Which excitation classes a density-matrix bound needs: decapentaene (C₁₀H₁₂), (8e, 8o)

The model geometry is planar C2h, with these bond lengths in Å: C1–C2, C9–C10 1.33; C2–C3, C8–C9 1.43; C3–C4, C7–C8 1.35; C4–C5, C6–C7 1.42; C5–C6 1.35; C1–H1, C10–H12 1.08; C1–H2, C10–H11 1.08; C2–H3, C9–H10 1.08; C3–H4, C8–H9 1.08; C4–H5, C7–H8 1.08; C5–H6, C6–H7 1.08. Angles: C6–C5–C4 124°, C3–C4–C5 124°, C2–C3–C4 124°, C1–C2–C3 124°, H6–C5–C4 117°, H5–C4–C5 117°, H4–C3–C4 120°, H3–C2–C3 116°, H1–C1–C2 121°, H2–C1–C2 122°. Dihedrals: C6–C5–C4–C3 180°, C7–C6–C5–C4 180°, C2–C3–C4–C5 180°, C1–C2–C3–C4 180°, H1–C1–C2–C3 0°. H is the Coulomb Hamiltonian of 8 electrons in the 8 natural orbitals of a ¹Ag CASSCF/6-31G solution, with 32 inner orbitals (14 ag, 2 bg, 2 au, 14 bu) kept full. This finite model is defined by its integrals in double precision, and its lower bounds say nothing about the continuum.

Orbitals (C2h labels; main atomic weights):
1 (ag): σ(C5–C6); C5/C6 2s 40%, C5/C6 2p 38%
2 (bu): σ(C5–H6, C6–H7); C5/C6 2p 46%, H6/H7 1s 38%
3 (ag): σ(C–C, C–H); C5/C6 2p 68%, H6/H7 1s 31%
4 (au): π(C5–C6); C5/C6 2p 93%
5 (bg): π*(C5–C6); C5/C6 2p 91%
6 (bu): σ*(C–C, C–H); C5/C6 2s 46%, H6/H7 1s 37%
7 (ag): σ*(C5–H6, C6–H7); H6/H7 1s 48%, C5/C6 2p 33%
8 (bu): σ*(C5–C6); C5/C6 2p 65%, H6/H7 1s 23%

The determinant Φ with occupations |22220000⟩ lies at −385.4423 hartree. E is H's lowest singlet eigenvalue, in millihartree (mEh) from there, and −E will be called the correlation energy. If operators are sorted by whether each index is filled or empty in Φ, which classes tighten the lower bound?

Energy bounds are rounded outwards (lower ones down, upper ones up). The gaps and percentages that follow come from the printed numbers.

⟨H⟩ is linear in the one- and two-electron density matrices (the moments), so its minimum under conditions that every state obeys is a lower bound, here certified in interval arithmetic. The minimizing moments are called the optimum. With annihilators a, occupations n = a†a and their total N, ⟨B†B⟩ ≥ 0 for any linear combination B of monomials aa (D), a†a† (Q) or a†a (G). For aaa (T1) or a†aa (T2), the three-electron terms cancel in ⟨B†B + BB†⟩ ≥ 0. The moments are spin-invariant, and obey the sum rules ⟨X(N − 8)⟩ = ⟨XS_z⟩ = 0 for X = 1 or a†a.

Full CI (480 ¹Ag functions) gives a state Ψ with the leading weights |22220000⟩ 0.938, |22202000⟩ 0.026, |22111001⟩ 0.0043, |12211100⟩ 0.0039, |21120011⟩ 0.0029, |21120110⟩ 0.0028 and occupations 1.984, 1.981, 1.977, 1.932, 0.068, 0.021, 0.019, 0.018. Ψ proves E ≤ −94.163 and is numerically exact, so a lower bound's gap to that is its own slack. DQG gives E ≥ −104.06 in 0.1 s, a gap of 9.897 mEh, or 11% of the correlation energy.

Write o for an annihilator on the filled orbitals 1, 2, 3 and 4, and v for one on the empty 5, 6, 7 and 8. The column Φ has ⟨B†B⟩, or ⟨B†B + BB†⟩, in Φ for a monomial B on distinct spin orbitals. Moments are uncertified. Barring one class of monomials from the B of DQG gives:
class | monomials | Φ | E ≥ without it | factor on the gap
oo (D) | C(8,2) = 28 | 1 | −107.85 | ×1.38
ov (D) | 8×8 = 64 | 0 | −104.90 | ×1.08
vv (D) | C(8,2) = 28 | 0 | −107.93 | ×1.39
o†o† (Q) | C(8,2) = 28 | 0 | −108.06 | ×1.40
o†v† (Q) | 8×8 = 64 | 0 | −104.57 | ×1.05
v†v† (Q) | C(8,2) = 28 | 1 | −108.04 | ×1.40
o†o (G) | 8×8 = 64 | 0 | −148.6 | ×5.50
o†v (G) | 8×8 = 64 | 0 | −400 | ×30.9
v†o (G) | 8×8 = 64 | 1 | −381 | ×29.0
v†v (G) | 8×8 = 64 | 0 | −159.3 | ×6.58

Without vv, the optimum violates D, for example on orbitals 4 [π(C5–C6)], 5 [π*(C5–C6)] and 8 [σ*(C5–C6)]. Take B₁ = a₄↓a₄↑, B₂ = a₅↓a₅↑ and B₃ = a₈↓a₈↑.
rounded mean of | Ψ | optimum
B₁†B₁ = n₄↑n₄↓ | 0.960 | 0.956
B₂†B₂ = n₅↑n₅↓ | 0.028 | 0.033
B₃†B₃ = n₈↑n₈↓ | 0.003 | 0.002
B₁†B₂ = a†₄↑a†₄↓a₅↓a₅↑ | −0.162 | −0.174
B₁†B₃ = a†₄↑a†₄↓a₈↓a₈↑ | −0.006 | −0.029
B₂†B₃ = a†₅↑a†₅↓a₈↓a₈↑ | 0.002 | −0.009
For B = B₁ + 4B₂ + 4B₃, the last column gives ⟨B†B⟩ = 0.956 + 16×0.033 + 16×0.002 − 8×0.174 − 8×0.029 − 32×0.009 = −0.396, against 0.176 in Ψ.

Without o†o†, the optimum violates Q, for example on orbitals 2 [σ(C5–H6, C6–H7)], 4 [π(C5–C6)] and 5 [π*(C5–C6)]. Take B₁ = a†₅↑a†₅↓, B₂ = a†₄↑a†₄↓ and B₃ = a†₂↑a†₂↓.
rounded mean of | Ψ | optimum
B₁†B₁ = (1−n₅↑)(1−n₅↓) = 1 − n₅↑ − n₅↓ + n₅↑n₅↓ | 0.959 | 0.957
B₂†B₂ = (1−n₄↑)(1−n₄↓) = 1 − n₄↑ − n₄↓ + n₄↑n₄↓ | 0.028 | 0.035
B₃†B₃ = (1−n₂↑)(1−n₂↓) = 1 − n₂↑ − n₂↓ + n₂↑n₂↓ | 0.004 | 0.006
B₁†B₂ = a₅↓a₅↑a†₄↑a†₄↓ = a†₄↑a†₄↓a₅↓a₅↑ | −0.162 | −0.171
B₁†B₃ = a₅↓a₅↑a†₂↑a†₂↓ = a†₂↑a†₂↓a₅↓a₅↑ | −0.014 | −0.059
B₂†B₃ = a₄↓a₄↑a†₂↑a†₂↓ = a†₂↑a†₂↓a₄↓a₄↑ | 0.003 | −0.004
For B = B₁ + 3B₂ + 3B₃, the last column gives ⟨B†B⟩ = 0.957 + 9×0.035 + 9×0.006 − 6×0.171 − 6×0.059 − 18×0.004 = −0.126, against 0.245 in Ψ.

Without o†v, the optimum violates G, for example on orbitals 2 [σ(C5–H6, C6–H7)], 4 [π(C5–C6)], 5 [π*(C5–C6)] and 7 [σ*(C5–H6, C6–H7)]. Take B₁ = a†₅↓a₄↓, B₂ = a†₄↑a₅↑ and B₃ = a†₂↑a₇↑.
rounded mean of | Ψ | optimum
B₁†B₁ = n₄↓(1−n₅↓) = n₄↓ − n₄↓n₅↓ | 0.964 | 0.934
B₂†B₂ = (1−n₄↑)n₅↑ = n₅↑ − n₄↑n₅↑ | 0.033 | 0.064
B₃†B₃ = (1−n₂↑)n₇↑ = n₇↑ − n₂↑n₇↑ | 0.005 | 0.063
B₁†B₂ = a†₄↓a₅↓a†₄↑a₅↑ = a†₄↑a†₄↓a₅↓a₅↑ | −0.162 | −0.244
B₁†B₃ = a†₄↓a₅↓a†₂↑a₇↑ = −a†₂↑a†₄↓a₇↑a₅↓ | 0.026 | 0.188
B₂†B₃ = a†₅↑a₄↑a†₂↑a₇↑ = −a†₂↑a†₅↑a₇↑a₄↑ | −0.007 | 0.011
For B = B₁ + 2B₂ − 2B₃, the last column gives ⟨B†B⟩ = 0.934 + 4×0.064 + 4×0.063 − 4×0.244 − 4×0.188 − 8×0.011 = −0.374, against 0.420 in Ψ.

Now add one three-index class to DQG. An eigenvalue is the least value of a condition's mean square over B with coefficients of norm 1, here at the DQG optimum (– if above −10⁻⁵).
class | monomials | Φ | eigenvalue | E ≥ | gap closed
ooo (T1) | C(8,3) = 56 | 1 | – | −104.06 | 0%
oov (T1) | C(8,2)×8 = 224 | 0 | −0.0043 | −99.57 | 45%
ovv (T1) | 8×C(8,2) = 224 | 0 | −0.0039 | −100.34 | 38%
vvv (T1) | C(8,3) = 56 | 1 | – | −104.06 | 0%
o†oo (T2) | 8×C(8,2) = 224 | 0 | −0.0019 | −103.90 | 1.6%
o†ov (T2) | 8×8×8 = 512 | 0 | −0.0040 | −100.49 | 36%
o†vv (T2) | 8×C(8,2) = 224 | 1 | – | −104.06 | 0%
v†oo (T2) | 8×C(8,2) = 224 | 1 | – | −104.06 | 0%
v†ov (T2) | 8×8×8 = 512 | 0 | −0.0043 | −100.41 | 37%
v†vv (T2) | 8×C(8,2) = 224 | 0 | −0.0024 | −103.90 | 1.6%

Within oov, the DQG optimum violates T1, for example on orbitals 1 [σ(C5–C6)], 2 [σ(C5–H6, C6–H7)], 3 [σ(C–C, C–H)], 4 [π(C5–C6)], 5 [π*(C5–C6)] and 7 [σ*(C5–H6, C6–H7)]. Take B₁ = a₅↑a₃↑a₂↓, B₂ = a₇↑a₄↓a₁↑ and B₃ = a₇↑a₄↓a₃↑, with {B₁†, B₂} = 0 (braces are anticommutators).
rounded mean of | Ψ | DQG
{B₁†, B₁} = n₂↓n₃↑n₅↑ + (1−n₂↓)(1−n₃↑)(1−n₅↑) = 1 − n₂↓ − n₃↑ − n₅↑ + n₂↓n₃↑ + n₂↓n₅↑ + n₃↑n₅↑ | 0.0345 | 0.0355
{B₂†, B₂} = n₁↑n₄↓n₇↑ + (1−n₁↑)(1−n₄↓)(1−n₇↑) | 0.0095 | 0.0078
{B₃†, B₃} = n₃↑n₄↓n₇↑ + (1−n₃↑)(1−n₄↓)(1−n₇↑) | 0.0071 | 0.0032
{B₁†, B₃} = −[n₃↑ + (1−n₃↑)]a†₂↓a†₅↑a₇↑a₄↓ = −a†₂↓a†₅↑a₇↑a₄↓ | −0.0046 | −0.0074
{B₂†, B₃} = [n₄↓n₇↑ − (1−n₄↓)(1−n₇↑)]a†₁↑a₃↑ = −(1 − n₄↓ − n₇↑)a†₁↑a₃↑ | 0.0033 | 0.0048
For B = B₁ − 2B₂ + 4B₃, the last column gives ⟨B†B + BB†⟩ = 0.0355 + 4×0.0078 + 16×0.0032 − 8×0.0074 − 16×0.0048 = −0.0181, against 0.0965 in Ψ. Alone, this 3×3 block gains next to nothing.

Two classes in the same B also bring their cross terms. The best six of the 21 pairs within T1 or T2:
pair | their separate shares | E ≥ | gap closed
o†oo with v†ov | 1.6% and 37% | −97.67 | 65%
o†ov with v†vv | 36% and 1.6% | −97.71 | 64%
oov with ovv | 45% and 38% | −98.06 | 61%
oov with vvv | 45% and 0% | −98.34 | 58%
ovv with ooo | 38% and 0% | −98.45 | 57%
o†vv with v†ov | 0% and 37% | −98.63 | 55%

Across o†oo and v†ov, the DQG optimum violates T2, for example on orbitals 2 [σ(C5–H6, C6–H7)], 3 [σ(C–C, C–H)], 4 [π(C5–C6)], 5 [π*(C5–C6)] and 7 [σ*(C5–H6, C6–H7)]. Take B₁ = a†₄↓a₃↑a₂↓, B₂ = a†₄↑a₃↑a₂↑ and B₃ = a†₅↑a₇↑a₃↑.
rounded mean of | Ψ | DQG
{B₁†, B₁} = n₂↓n₃↑(1−n₄↓) + (1−n₂↓)(1−n₃↑)n₄↓ = n₄↓ + n₂↓n₃↑ − n₂↓n₄↓ − n₃↑n₄↓ | 0.0344 | 0.0372
{B₂†, B₂} = n₂↑n₃↑(1−n₄↑) + (1−n₂↑)(1−n₃↑)n₄↑ | 0.0326 | 0.0348
{B₃†, B₃} = n₃↑(1−n₅↑)n₇↑ + (1−n₃↑)n₅↑(1−n₇↑) | 0.0070 | 0.0037
{B₁†, B₂} = −[n₃↑ + (1−n₃↑)]a†₂↓a†₄↑a₄↓a₂↑ = −a†₂↓a†₄↑a₄↓a₂↑ | 0.0009 | 0.0019
{B₁†, B₃} = −[n₃↑ + (1−n₃↑)]a†₂↓a†₅↑a₇↑a₄↓ = −a†₂↓a†₅↑a₇↑a₄↓ | −0.0046 | −0.0074
{B₂†, B₃} = −[n₃↑ + (1−n₃↑)]a†₂↑a†₅↑a₇↑a₄↑ = −a†₂↑a†₅↑a₇↑a₄↑ | −0.0073 | −0.0109
For B = B₁ + B₂ + 4B₃, the last column gives ⟨B†B + BB†⟩ = 0.0372 + 0.0348 + 16×0.0037 + 2×0.0019 − 8×0.0074 − 8×0.0109 = −0.0114, against 0.0856 in Ψ. Alone, this 3×3 block gives E ≥ −104.04, closing 0.2% of the gap.

Across o†ov and v†vv, the DQG optimum violates T2, for example on orbitals 1 [σ(C5–C6)], 3 [σ(C–C, C–H)], 4 [π(C5–C6)], 5 [π*(C5–C6)] and 6 [σ*(C–C, C–H)]. Take B₁ = a†₆↓a₅↓a₅↑, B₂ = a†₁↓a₅↑a₄↓ and B₃ = a†₃↑a₅↑a₄↑.
rounded mean of | Ψ | DQG
{B₁†, B₁} = n₅↑n₅↓(1−n₆↓) + (1−n₅↑)(1−n₅↓)n₆↓ = n₆↓ + n₅↑n₅↓ − n₅↑n₆↓ − n₅↓n₆↓ | 0.0351 | 0.0335
{B₂†, B₂} = (1−n₁↓)n₄↓n₅↑ + n₁↓(1−n₄↓)(1−n₅↑) | 0.0070 | 0.0070
{B₃†, B₃} = (1−n₃↑)n₄↑n₅↑ + n₃↑(1−n₄↑)(1−n₅↑) | 0.0017 | 0.0001
{B₁†, B₂} = −[n₅↑ + (1−n₅↑)]a†₁↓a†₅↓a₆↓a₄↓ = −a†₁↓a†₅↓a₆↓a₄↓ | −0.0089 | −0.0097
{B₁†, B₃} = −[n₅↑ + (1−n₅↑)]a†₃↑a†₅↓a₆↓a₄↑ = −a†₃↑a†₅↓a₆↓a₄↑ | 0.0010 | 0.0032
{B₂†, B₃} = −[n₅↑ + (1−n₅↑)]a†₃↑a†₄↓a₄↑a₁↓ = −a†₃↑a†₄↓a₄↑a₁↓ | 0.0009 | 0.0015
For B = B₁ + 2B₂ − 4B₃, the last column gives ⟨B†B + BB†⟩ = 0.0335 + 4×0.0070 + 16×0.0001 − 4×0.0097 − 8×0.0032 − 16×0.0015 = −0.0253, against 0.0323 in Ψ. Alone, this 3×3 block gives E ≥ −104.02, closing 0.4% of the gap.

From the best pair, classes are added according to the eigenvalue that they expose at the last optimum.
added | eigenvalue | spin-adapted operators | E ≥ | gap over −E | DQG gap closed | seconds
o†oo, v†ov | −0.0058 | 280 | −97.67 | 3.7% | 65% | 0.2
o†vv | −0.0030 | 368 | −96.24 | 2.2% | 79% | 0.3
o†ov | −0.0012 | 560 | −95.423 | 1.3% | 87% | 0.6
v†vv | −0.00043 | 648 | −94.803 | 0.68% | 94% | 0.9
v†oo | −0.00010 | 736 | −94.416 | 0.27% | 97% | 1.1
ooo, oov, ovv, vvv | not calculated | 960 | −94.415 | 0.27% | 97% | 1.2

With 29% of the operators, o†oo and v†ov bring 66% of what all of T1 and T2 bring.